When does the parabolic well first bind in the s wave? Pointwise and averaged bounds

Take H = −∇² − g v(r) (ħ = 1, mass ½) in the continuum in three dimensions, with v(r) = 1 − r² for r < 1 and v = 0 beyond. Bound states with ℓ = 0 appear at g = g₁, g₂, …. Write the radial function at zero energy as f, and bound g₁ by iterating from f₀ = 1 − r/2. Compare the start 1 − r⁴/5, and the case of ℓ = 1.

Bounds are rounded outwards (lower ones down, upper ones up), and Temple's parameter ρ is rounded down. Errors and gaps come from the printed numbers.

Let h = Gf be the bounded solution of −h″ − 2h′/r = v f on r ≤ 1 with h′(1) = −h(1), which joins on to the radial function 1/r outside. G has a positive kernel and eigenvalues 1/gⱼ, so g₁ lies between the extremes of f/Gf for any positive f (Collatz–Wielandt). Put fₙ₊₁ = Gfₙ.

v f₀ = 1 − r/2 − r² + r³/2
f₁ = 11/60 − r²/6 + r³/24 + r⁴/20 − r⁵/60
f₀/f₁ has an interior minimum just above 4.98 at r ≈ 0.39, and has its maximum (1/2)/(11/120) = 60/11 ≈ 5.4545 at r = 1.
v f₁ = 11/60 − 7r²/20 + r³/24 + 13r⁴/60 − 7r⁵/120 − r⁶/20 + r⁷/60
f₂ = 31/864 − 11r²/360 + 7r⁴/400 − r⁵/720 − 13r⁶/2520 + r⁷/960 + r⁸/1440 − r⁹/5400
f₁/f₂ has an interior minimum just above 5.104 at r ≈ 0.25, and has its maximum (11/120)/(599/33600) = 3080/599 ≈ 5.1419 at r = 1.

G is symmetric, so aᵢ₊ⱼ = ∫₀¹ r² v fᵢ fⱼ dr depends only on i + j, and each aₖ/aₖ₊₁ is a Rayleigh quotient above g₁.
a₀ = 1/3 − 1/4 − 3/20 + 1/6 − 1/28 = 9/140 ≈ 0.06428571
a₁ = 11/180 − 11/480 − 7/100 + 13/360 + 47/1680 − 1/48 − 1/432 + 1/240 − 1/1320 = 20861/1663200 ≈ 0.01254269, a₀/a₁ = 106920/20861 ≈ 5.125354
a₂ = 32089/13104000 ≈ 0.002448794, a₁/a₂ = 5423860/1058937 ≈ 5.121986
a₃ ≈ 0.0004781211, a₂/a₃ ≈ 5.121703
a₄ ≈ 0.00009335252, a₃/a₄ ≈ 5.121673

Temple's inequality needs a number ρ ≤ g₂. Here Tr G = ∫₀¹ r v dr = 1/4 = 0.25, so g₁ ≤ a₁/a₂ ≤ 5.122 gives g₂ ≥ 1/(1/4 − 1/5.122) ≥ 18.2. With ρ = 18.2, g₁ ≥ (ρaₖ₊₁ − aₖ)/(ρaₖ₊₂ − aₖ₊₁) if the numerator is positive, and k = 0 gives about 0.163991/0.0320254. The row for fₙ gives the extremes of fₙ₋₁/fₙ, and then Temple's lower and Rayleigh's upper bound from the unrounded moments up to a₂ₙ, each pair with its relative gap.

iterate | least ratio | greatest | gap/g₁ | Temple | Rayleigh | gap/g₁
f₁ | 4.98 | 5.46 | 9.4% | 5.1206 | 5.12199 | 0.027%
f₂ | 5.104 | 5.142 | 0.74% | 5.1216616 | 5.1216734 | 0.00023%

A validated node count gives 5.121669307 < g₁ < 5.121669308, and g₂ ≈ 39.66. Measured from the middle of that interval, the last step divided the least ratio's error by 8.0 and Rayleigh's by 78. Knowing g₂ ≥ 39.6 would raise Temple's bound at f₂ to 5.12166892, and cut its error from 0.00015% to 7.6×10⁻⁶%.

Starting instead from f₀ = 1 − r⁴/5:
v f₀ = 1 − r² − r⁴/5 + r⁶/5
f₁ = 29/120 − r²/6 + r⁴/20 + r⁶/210 − r⁸/360
f₀/f₁ has its minimum 1/(29/120) = 120/29 ≈ 4.1379 at r = 0, and has its maximum (4/5)/(8/63) = 63/10 = 6.3 at r = 1. Indeed f₀ − (120/29)f₁ = r²(2100 − 1239r² − 60r⁴ + 35r⁶)/3045 ≥ 0.
v f₁ = 29/120 − 49r²/120 + 13r⁴/60 − 19r⁶/420 − 19r⁸/2520 + r¹⁰/360
f₂ = 7361/151200 − 29r²/720 + 49r⁴/2400 − 13r⁶/2520 + 19r⁸/30240 + 19r¹⁰/277200 − r¹²/56160
f₁/f₂ has its minimum (29/120)/(7361/151200) = 36540/7361 ≈ 4.9640 at r = 0, and has its maximum (8/63)/(16448/675675) = 10725/2056 ≈ 5.2164 at r = 1.
a₀ = 1/3 − 1/5 − 2/35 + 2/45 + 1/275 − 1/325 = 27296/225225 ≈ 0.1211944
a₁ = 1340288/57432375 ≈ 0.02333680, a₀/a₁ = 217515/41884 ≈ 5.193272
a₂ ≈ 0.004548931, a₁/a₂ = 12533787/2443151 ≈ 5.130173
So a₁/a₂ gives g₁ ≤ 5.1302, an error of 0.17% instead of 0.0063%, and f₁/f₂ lies between 4.96 and 5.217, a gap of 5.0% instead of 0.74%.

For ℓ = 1, the radial function is r f, −h″ − 4h′/r = v f with h′(1) = −3h(1), and aᵢ₊ⱼ = ∫₀¹ r⁴ v fᵢ fⱼ dr. From f₀ = 1 − 3r/4:
v f₀ = 1 − 3r/4 − r² + 3r³/4
f₁ = 1/20 − r²/10 + r³/24 + r⁴/28 − 3r⁵/160
f₀/f₁ has an interior minimum just above 18.2 at r ≈ 0.26, and has its maximum (1/4)/(29/3360) = 840/29 ≈ 28.966 at r = 1.
v f₁ = 1/20 − 3r²/20 + r³/24 + 19r⁴/140 − 29r⁵/480 − r⁶/28 + 3r⁷/160
f₂ = 5/2016 − r²/200 + 3r⁴/560 − r⁵/960 − 19r⁶/7560 + 29r⁷/33600 + r⁸/2464 − r⁹/5760
f₁/f₂ has its minimum (1/20)/(5/2016) = 504/25 = 20.16 at r = 0, and has its maximum (29/3360)/(359/950400) = 57420/2513 ≈ 22.849 at r = 1.
a₀ = 1/5 − 1/4 − 1/16 + 3/16 − 1/16 = 1/80 = 0.0125
a₁ = 2713/4804800 ≈ 0.0005646437, a₀/a₁ = 60060/2713 ≈ 22.13785
a₂ ≈ 0.000025905708, a₁/a₂ = 25827760/1184971 ≈ 21.79611
a₃ ≈ 1.1931564×10⁻⁶, a₂/a₃ ≈ 21.71191
a₄ ≈ 5.5012318×10⁻⁸, a₃/a₄ ≈ 21.68890
Tr G² = 1/420 ≈ 0.0023810 and g₁ ≤ a₁/a₂ ≤ 21.8 allow ρ = 60.1. Temple's quotient at f₂ is about 0.00004580299/(2.113084×10⁻⁶), so the moments give 21.6758 ≤ g₁ ≤ 21.6889, while f₁/f₂ lies between 20.1 and 22.9. These gaps are 0.060% and 13% of the node count's g₁ ≈ 21.68.